Order of two Bloch levels at Z in a tetragonal lattice with space group P42₁2

A particle in the infinite continuum has H = −∇² + V, with

V = −0.4 C₁ + 0.2 C₂ − 0.3 C₃ + 0.1 C₄
C₁ = cos z
C₂ = cos x sin z − cos y sin z
C₃ = cos x cos y cos z
C₄ = sin 2x sin y + sin x sin 2y

The coordinates are the phases bᵢ·r of the cell's reciprocal basis, so ∇² = ∂x² + ∂y² + 0.25∂z², with energies in units of ħ²b₁²/2m. Reciprocal vectors G = (h, j, l) have integer entries, and |G|² = h² + j² + 0.25l².

At Bloch vector k = (0, 0, 1/2), sector A is odd under (x, y, z) → (−x + π, y + π, −z) and (y, x, −z). Sector B is even under (−x + π, y + π, −z) and (−y, −x, −z). Bound their lowest levels, E_A and E_B, and Δ = E_B − E_A.

Bounds are rounded outwards (lower ones down, upper ones up). Percentages, and bounds on Δ for this V, come from the printed numbers.

Term by term V ≥ −(0.4×1 + 0.2×2 + 0.3×1 + 0.1×2) = −1.3, and subdividing the cell proves V ≥ v = −0.712.

Sector A has symmetrized waves of kinetic energy 0.0625, 0.5625, 1.0625, …, of which eleven are needed.

function | kinetic energy t | mean square
f₁ = sin(z/2) | 0.0625 | 1/2
f₂ = sin(3z/2) | 0.5625 | 1/2
f₃ = cos x cos(z/2) − cos y cos(z/2) | 1.0625 | 1/2
f₄ = cos x cos(3z/2) − cos y cos(3z/2) | 1.5625 | 1/2
f₅ = sin(5z/2) | 1.5625 | 1/2
f₆ = cos x cos y sin(z/2) | 2.0625 | 1/8
f₇ = cos x cos y sin(3z/2) | 2.5625 | 1/8
f₈ = cos x cos(5z/2) − cos y cos(5z/2) | 2.5625 | 1/2
f₉ = cos x cos y sin(5z/2) | 3.5625 | 1/8
f₁₀ = sin 2x sin y sin(z/2) + sin x sin 2y sin(z/2) | 5.0625 | 1/4
f₁₁ = sin 2x sin y sin(3z/2) + sin x sin 2y sin(3z/2) | 5.5625 | 1/4

C₁f₁ = −(1/2) f₁ + (1/2) f₂
C₂f₁ = (1/2) f₃ − (1/2) f₄
C₃f₁ = −(1/2) f₆ + (1/2) f₇
C₄f₁ = f₁₀
Vf₁ = 0.2 f₁ − 0.2 f₂ + 0.1 f₃ − 0.1 f₄ + 0.15 f₆ − 0.15 f₇ + 0.1 f₁₀
C₁f₂ = (1/2) f₁ + (1/2) f₅
C₂f₂ = (1/2) f₃ − (1/2) f₈
C₃f₂ = (1/2) f₆ + (1/2) f₉
C₄f₂ = f₁₁
Vf₂ = −0.2 f₁ + 0.1 f₃ − 0.2 f₅ − 0.15 f₆ − 0.1 f₈ − 0.15 f₉ + 0.1 f₁₁

So f₁ has energy θ = 0.0625 + 0.2 = 0.2625, and squared couplings (after normalization) w₂ = 0.2² = 0.04, w₃ = 0.1² = 0.01, w₄ = 0.1² = 0.01, w₆ = 0.15²/4 = 0.005625, w₇ = 0.15²/4 = 0.005625 and w₁₀ = 0.1²/2 = 0.005. Orthogonal to f₁ and f₂, H ≥ t + v ≥ 1.0625 − 0.712 = 0.3505. So E = 0.069 is a lower bound if the Schur complement of H − E on f₁ and f₂ is nonnegative. Each other function lowers that by at most the product of its couplings over t + v − E, which leaves 1/2 × [[a, b], [b, c]], with
a = 0.1935 − 0.01/0.2815 − 0.01/0.7815 − 0.005625/1.2815 − 0.005625/1.7815 − 0.005/4.2815 ≥ 0.1364
c = 0.4935 − 0.01/0.2815 − 0.04/0.7815 − 0.005625/1.2815 − 0.01/1.7815 − 0.005625/2.7815 − 0.005/4.7815 ≥ 0.3937
|b| = |−0.2 − 0.01/0.2815 + 0.005625/1.2815| ≤ 0.2312
As a > 0 and ac ≥ b², E_A ≥ 0.069. From above, f₁ + u f₂ has energy (0.2625 − 0.4 u + 0.5625 u²)/(1 + u²), and u = 0.5 gives E_A ≤ 0.163.

Sector B starts at t = 0.0625, 0.5625, 1.0625, …, of which eleven are needed.

function | t | mean square
g₁ = cos(z/2) | 0.0625 | 1/2
g₂ = cos(3z/2) | 0.5625 | 1/2
g₃ = cos x sin(z/2) − cos y sin(z/2) | 1.0625 | 1/2
g₄ = cos x sin(3z/2) − cos y sin(3z/2) | 1.5625 | 1/2
g₅ = cos(5z/2) | 1.5625 | 1/2
g₆ = cos x cos y cos(z/2) | 2.0625 | 1/8
g₇ = cos x cos y cos(3z/2) | 2.5625 | 1/8
g₈ = cos x sin(5z/2) − cos y sin(5z/2) | 2.5625 | 1/2
g₉ = cos x cos y cos(5z/2) | 3.5625 | 1/8
g₁₀ = sin 2x sin y cos(z/2) + sin x sin 2y cos(z/2) | 5.0625 | 1/4
g₁₁ = sin 2x sin y cos(3z/2) + sin x sin 2y cos(3z/2) | 5.5625 | 1/4

C₁g₁ = (1/2) g₁ + (1/2) g₂
C₂g₁ = (1/2) g₃ + (1/2) g₄
C₃g₁ = (1/2) g₆ + (1/2) g₇
C₄g₁ = g₁₀
Vg₁ = −0.2 g₁ − 0.2 g₂ + 0.1 g₃ + 0.1 g₄ − 0.15 g₆ − 0.15 g₇ + 0.1 g₁₀
C₁g₂ = (1/2) g₁ + (1/2) g₅
C₂g₂ = −(1/2) g₃ + (1/2) g₈
C₃g₂ = (1/2) g₆ + (1/2) g₉
C₄g₂ = g₁₁
Vg₂ = −0.2 g₁ − 0.1 g₃ − 0.2 g₅ − 0.15 g₆ + 0.1 g₈ − 0.15 g₉ + 0.1 g₁₁

Here θ = 0.0625 − 0.2 = −0.1375, and w₂ = 0.2² = 0.04, w₃ = 0.1² = 0.01, w₄ = 0.1² = 0.01, w₆ = 0.15²/4 = 0.005625, w₇ = 0.15²/4 = 0.005625 and w₁₀ = 0.1²/2 = 0.005. Keeping g₁ and g₂, with E = −0.221 below 1.0625 − 0.712:
a = 0.0835 − 0.01/0.5715 − 0.01/1.0715 − 0.005625/1.5715 − 0.005625/2.0715 − 0.005/4.5715 ≥ 0.0492
c = 0.7835 − 0.01/0.5715 − 0.04/1.0715 − 0.005625/1.5715 − 0.01/2.0715 − 0.005625/3.0715 − 0.005/5.0715 ≥ 0.7174
|b| = |−0.2 + 0.01/0.5715 − 0.005625/1.5715| ≤ 0.1861
As a > 0 and ac ≥ b², E_B ≥ −0.221. From above, g₁ + u g₂ has energy (−0.1375 − 0.4 u + 0.5625 u²)/(1 + u²), and u = 0.27 gives E_B ≤ −0.190.

So far −0.384 ≤ Δ ≤ −0.259, which already puts B lower. Now let P project on a sector's n functions of least kinetic energy, listed above or not. Ritz's upper bound ignores the rest. Schur's lower bound keeps the couplings to them, but lowers V to −0.712 among them. Aronszajn's lowers W = V + 0.712 ≥ 0 to WP(PWP)⁻¹PW, and also bounds the second level, which Temple's inequality needs.

sector | n | Ritz (upper) | Schur | Aronszajn | Temple | (upper − best lower)/splitting | time
A | 1 | 0.27 | −0.24 | −0.20 | no bound | 140% | 5 ms
A | 3 | 0.140 | 0.115 | 0.117 | 0.076 | 6.9% | 5 ms
A | 8 | 0.1282 | 0.1261 | 0.1261 | 0.1127 | 0.63% | 5 ms
A | 20 | 0.126436 | 0.126418 | 0.126419 | 0.126191 | 0.0051% | 7 ms
A | 44 | 0.12642076 | 0.12642033 | 0.12642034 | 0.12640994 | 0.00013% | 11 ms
B | 1 | −0.13 | −0.36 | −0.32 | −0.54 | 57% | 6 ms
B | 3 | −0.194 | −0.216 | −0.215 | −0.243 | 6.3% | 6 ms
B | 8 | −0.2076 | −0.2092 | −0.2092 | −0.2163 | 0.48% | 6 ms
B | 20 | −0.209032 | −0.209043 | −0.209043 | −0.209134 | 0.0033% | 7 ms
B | 44 | −0.20904117 | −0.20904191 | −0.20904191 | −0.20905376 | 0.00022% | 12 ms

Hence −0.33546267 ≤ Δ ≤ −0.33546151, and B is lower. Among all the levels at this k (uncertified), E_A is band 2 and E_B is band 1.

First-order perturbation theory gives Δ = −0.4. Second order gives 0.2625 − 0.04/0.5 − 0.01/1 − 0.01/1.5 − 0.005625/2 − 0.005625/2.5 − 0.005/5 ≈ 0.15977 for A, which is provably too high, by about 9.9% of |Δ|. For B it gives −0.1375 − 0.04/0.5 − 0.01/1 − 0.01/1.5 − 0.005625/2 − 0.005625/2.5 − 0.005/5 ≈ −0.24023, which is provably too low, by about 9.3% of |Δ|.

By Hellmann–Feynman, ⟨C⟩ is a level's slope in that term's amplitude. The means in the converged states are uncertified, and the last column is proved.

term | mean in f₁ | in state A | in g₁ | in state B | Δ without the term
C₁ | −1/2 | 0.07 | 1/2 | 0.72 | [0.00162, 0.00163]
C₂ | 0 | −0.26 | 0 | −0.09 | [−0.353, −0.352]
C₃ | 0 | 0.01 | 0 | 0.04 | [−0.331, −0.330]
C₄ | 0 | −0.02 | 0 | −0.02 | [−0.336, −0.335]

Removing C₁ reverses the order.